Which of these steps are valid? Checking proposed lower bounds for the ⁴S° energy of Rh³⁸⁺

In Rh³⁸⁺, N = 7 electrons move around a fixed nucleus of charge Z = 45. In atomic units their nonrelativistic Hamiltonian is H = Σ h_i + Σ 1/r_ij, with h = −½∇² − Z/r and the second sum over the 21 pairs. We bound E, the lowest energy with total spin S = 3/2, orbital angular momentum L = 0 and odd parity, in the continuum and not just in a basis set. H conserves those and the z components of S and L, so we fix them all. States and levels of H always mean those of this sector. Working is shown rounded, but the final bounds have been verified in interval arithmetic from the exact integrals. Bounds on E are rounded outwards, and other bounds may be too. Some working uses unrounded values, so its last digits may not match, and a number printed as zero may only be small.

Shells and pairs
The levels of h are −Z²/2n², which is −1012.5 for the K shell (1s) and −253.125 for the L shell (2s and 2p). Call everything orthogonal to them external, or X. There h ≥ −Z²/18 = −112.5. The lowest occupation of the shells is K²L⁵, with a one-electron energy of −(13/8)Z² = −3290.625. Its only ⁴S° term comes from the configuration 1s² 2s² 2p³. Call it Φ. Here are the hydrogenic pair states, with the mean number of pairs that Φ has in each.
pair | number | ⟨r₁₂⟩ | ⟨1/r₁₂⟩
1s² ¹S | 1 | 0.04861 | 28.12
1s2s ¹S | 1 | 0.1371 | 10.43
1s2s ³S | 3 | 0.1391 | 8.457
1s2p ¹P° | 3/2 | 0.1135 | 11.69
1s2p ³P° | 9/2 | 0.1196 | 10.16
2s² ¹S | 1 | 0.1881 | 6.768
2s2p ¹P° | 3/2 | 0.1495 | 8.613
2s2p ³P° | 9/2 | 0.1979 | 5.977
2p² ¹S | 0 | 0.1518 | 9.756
2p² ³P | 3 | 0.1604 | 7.383
2p² ¹D | 0 | 0.1570 | 8.332
The pairs 2s² ¹S and 2p² ¹S have the same symmetry. The element between them is 0.04195 for r₁₂.

The upper bound
Summed over the pairs, the repulsion is 28.12 + 10.43 + 3·8.457 + (3/2)·11.69 + (9/2)·10.16 + 6.768 + (3/2)·8.613 + (9/2)·5.977 + 3·7.383 = 195.9, so the hydrogenic state has the energy −3094.7. With Z − q in place of Z in its orbitals, it has −(13/8)(Z² − q²) + 4.354(Z − q). That is least at q = 1.34, and gives E ≤ −3097.6. Hydrogenic orbitals with the separate charges 44.6 for 1s, 43.2 for 2s and 42.1 for 2p, made orthogonal in order of n, give E ≤ −3099.3.

A valid lower bound to start from
Bazley's inequality says that 1/r₁₂ ≥ Π(Π r₁₂ Π)⁻¹Π for any projector Π on pair states. For each pair we may choose Π according to where the other electrons are, since that commutes with everything that acts on the pair. Take Π to project on the KK, KL or LL pair states, whichever makes the number of K electrons 2. The resulting Hamiltonian conserves the occupation of the shells. With two K electrons, each pair within the K and L shells keeps a repulsion of 1/⟨r₁₂⟩. The exception is 2s² ¹S with 2p² ¹S, whose 2 × 2 matrix has to be inverted. That gives them 5.665 and 7.019, with −1.565 between them. All other pairs keep nothing.

Φ keeps a repulsion of 20.57 + 7.293 + 3·7.187 + (3/2)·8.809 + (9/2)·8.362 + 5.665 + (3/2)·6.690 + (9/2)·5.053 + 3·6.234 = 157.4, which gives an energy of −3133.2. Each other occupation that occurs in the sector has a floor under its energy.
occupation | one-electron energy ≥ | lowest term | repulsion kept | floor
K²L⁴X | −3150.0 | 1s² 2s² 2p² with 1s² 2p⁴ ³P | 117.0 | −3033.0
K²L³X² | −3009.4 | 1s² 2s² 2p with 1s² 2p³ ²P° | 82.8 | −2926.6
Of the remaining occupations that symmetry doesn't rule out, K²L²X³ has the lowest floor, −2814.0.
So −3133.3 ≤ E ≤ −3099.3. Here, as exercises, are some proposals for other steps that a proof might take. We set them knowing the answers, and any of them may be wrong on purpose. An operator inequality has to hold in every state, so one test function can refute it, but only an argument can confirm it.

Proposal 1
Use Onsager's inequality, Σ 1/r_ij ≥ Σ (w∗σ)(r_i) − ½∫σ(w∗σ) − Nw(0)/2 for any charge σ, with w(r) = 1/r for r > 0.054, and (3 − r²/0.054²)/0.108 within.
Check: This w is at most 1/r. The argument also needs the w-energy of the electrons minus σ to be nonnegative, so the Fourier transform of w must be nonnegative. This w is the potential of a charged ball, with the transform (4π/k²)·3(sin u − u cos u)/u³, where u = 0.054k. That is negative at k = 111, so the argument is false.

Proposal 2
For the pair state ψ = 2p² ³P, use 1/r₁₂ ≥ w|ψ⟩⟨ψ| with w = 1/√(⟨r₁²⟩ + ⟨r₂²⟩), from the orbitals' mean square radii.
Check: Here w = 1/√(0.01481 + 0.01481) = 5.81. The sharpest test is the function f = r₁₂ψ, for which the left side is ⟨f|1/r₁₂|f⟩ = ⟨r₁₂⟩ = 0.160 and the right side is w⟨r₁₂⟩² = 0.149. So the step is valid, and follows from Bazley's inequality, which keeps 1/0.1604 = 6.23.

Proposal 3
Use a mean field. Let σ be 1/2 of the spherically averaged density of Φ, and U its potential. Since Coulomb energies are positive, Σ 1/r_ij ≥ Σ U(r_i) − ½∫σU.
Check: The whole density has the classical energy J = 254. So in Φ the right side has the mean (2·1/2 − 1/4)J = 190, and the left side 196. That looks fine. But put one electron at the nucleus, where U = 73.1, and the others far away and far apart. The left side tends to 0, and the right side to 73.1 − 63.4 = 9.71. So the step is false. The positive quantity includes each electron's energy with itself, which is infinite for a point. Onsager's repair spreads each electron over a sphere of radius a, averages U over it, and subtracts N/2a.

Proposal 4
Turn a pair term into a one-electron term. If there are n 2p electrons, the number of pairs among them is at least 1.5n − 2.
Check: There are n(n − 1)/2 pairs. In Φ that is 3, against 2.5. Completing the square for any real n would need the constant 2²/2 = 2. But n is a whole number, and 1.5n − n(n − 1)/2 is then at most 2, which it reaches at n = 2. So the step is valid.

Proposal 5
Use the screened 2p orbitals of charge 42.1, with projector p, in place of the hydrogenic ones. For l = 1, bound the one-electron operator by h ≥ −252.08p − 160(1 − p).
Check: In the screened orbital itself ⟨h⟩ = −252.07, so no harm shows there. But h couples it to other orbitals. Its squared overlap with the true 2p is [4·42.1·45/87.1²]⁵ = 0.99447. In the true orbital the left side is −253.12, and the right side is −252.08·0.99447 − 160·0.00553 = −251.57. So the step is false. To find a valid coefficient, note that h + 160 has one negative level with l = 1, and that the next level of h is −112.50. So the mean of its inverse in the screened orbital is at most G = −0.99447/93.12 + 0.00553/47.50 = −0.01056. Since that is negative, h + 160 ≥ p/G. Any coefficient of p up to −160 + 1/G = −254.68 is therefore valid.

Proposal 6
The same floors, taken over all terms, show that the ground-state energy of Rh³⁹⁺ is at least −2920.6. One more electron has h ≥ −1012.5, and its repulsion is positive, so E ≥ −3933.1.
Check: For each position of the last electron, the state is antisymmetric in the other six, so their bound applies. So the step is valid. But it forgets the Pauli principle between the last electron and the others, and puts it in the full K shell, which costs (3/8)Z² = 759.375.